Two unequal rooms joined by two doors

The hard box 0 < x < 9, 0 < y < 8 has a thin hard wall at x = 7, open for 0 < y < 2 and 3 < y < 7. Bound the lowest levels of the continuum −∇².

Bounds, including those on the lowest level's shift, are rounded outwards (lower ones down, upper ones up). Gaps, percentages and the shift come from the printed numbers.

Without the wall, the first levels are 145π²/5184 = 0.2761 and 337π²/5184 = 0.6416. With the doors shut, the first is 113π²/3136 = 0.355633. At energy E, the mode sin qy with q = mπ/8 has κ = √(q² − E), and with unit value at the wall and zero at both ends, its slope drops there by D = κ(coth 7κ + coth 2κ).

Weinstein's method lowers the levels by relaxing ψ = 0 on the wall to the single condition ∫gψ dy = 0. Take g = 6 on (2, 2.25), 4 on (2.25, 2.75), 12 on (2.75, 3), 8 on (7, 7.25) and 1 on (7.25, 8), so that G = ∫g sin qy dy = [6 cos(2q) − 2 cos(9q/4) + 8 cos(11q/4) − 12 cos(3q) + 8 cos(7q) − 7 cos(29q/4) − cos(8q)]/q. At E = 0.315:

m | κ | D | G | G²/D ≤
1 | 0.400983i | −0.7650 | 6.2653 | −51.31
2 | 0.5494 | 1.237 | 4.1603 | 14.00
3 | 1.036 | 2.105 | 2.568 | 3.14
4 | 1.4671 | 2.9425 | −6.9344 | 16.35
5 | 1.8816 | 3.765 | −2.509 | 1.68
6 | 2.2884 | 4.577 | −2.988 | 1.96
7 | 2.691 | 5.382 | 5.187 | 5.00
8 | 3.091 | 6.182 | 2.190 | 0.78
9 | 3.4894 | 6.979 | 1.017 | 0.15
10 | 3.8867 | 7.773 | −2.082 | 0.56

The later terms add at most 5.95, for a total of at most −1.74. A negative total means that the constraint removes the one level below E, so λ₁ ≥ 0.315. From above, let ψ solve −∇²ψ = Eψ in each room. Across the doors it is piecewise linear, with 0 at the ends and 1 at 1, 1 at 1.5, 4 at 3.5, 6 at 5 and 3 at 6.5. Its transform is F = [sin(q) + 2 sin(3q/2) − 2 sin(2q) − 8 sin(3q) + 20/3 sin(7q/2) + 10/3 sin(5q) + 4 sin(13q/2) − 6 sin(7q)]/q². At E = 0.32:

m | κ | D | F | F²D ≤
1 | 0.40717i | −0.9732 | 14.480 | −204.0
2 | 0.5448 | 1.229 | −7.069 | 61.5
3 | 1.033 | 2.100 | −2.814 | 16.7
4 | 1.4654 | 2.939 | 4.947 | 72.0
5 | 1.88024 | 3.763 | 0.896 | 3.1
6 | 2.2873 | 4.575 | 1.0556 | 5.1
7 | 2.690 | 5.380 | −1.469 | 11.7
8 | 3.09024 | 6.181 | −0.473 | 1.4
9 | 3.4887 | 6.977 | −0.118 | 0.1
10 | 3.886 | 7.772 | 0.518 | 2.1

The later terms add at most 23.2, for a total of at most −7.1. This has the sign of ∫|∇ψ|² − Eψ², so λ₁ ≤ 0.32. With several functions of each kind the sums become matrices, whose negative eigenvalues count the levels. The first row below starts afresh, with a constant g on each piece of wall and a single hat function in each door, and later rows subdivide these, most finely near the wall's tips.

functions g, ψ | λ₁ | λ₂ | λ₃ | λ₄ | λ₁'s gap/shift | time
2, 2 | 0.313 to 0.327 | 0.714 to 0.758 | 0.817 to 0.842 | 1.211 to 1.264 | 36% | 0.1 s
7, 8 | 0.3157 to 0.3183 | 0.7259 to 0.7343 | 0.8188 to 0.8235 | 1.225 to 1.236 | 6.7% | 0.1 s
14, 17 | 0.31650 to 0.31710 | 0.7283 to 0.7303 | 0.8200 to 0.8212 | 1.227 to 1.231 | 1.5% | 0.2 s
31, 34 | 0.316740 to 0.316798 | 0.7290 to 0.7293 | 0.8205 to 0.8207 | 1.228 to 1.229 | 0.15% | 0.4 s

The shift of λ₁ from the shut room is 0.03883 to 0.03890, and the table divides by the first. That is 49% of what removing the wall would give, with 75% of it open.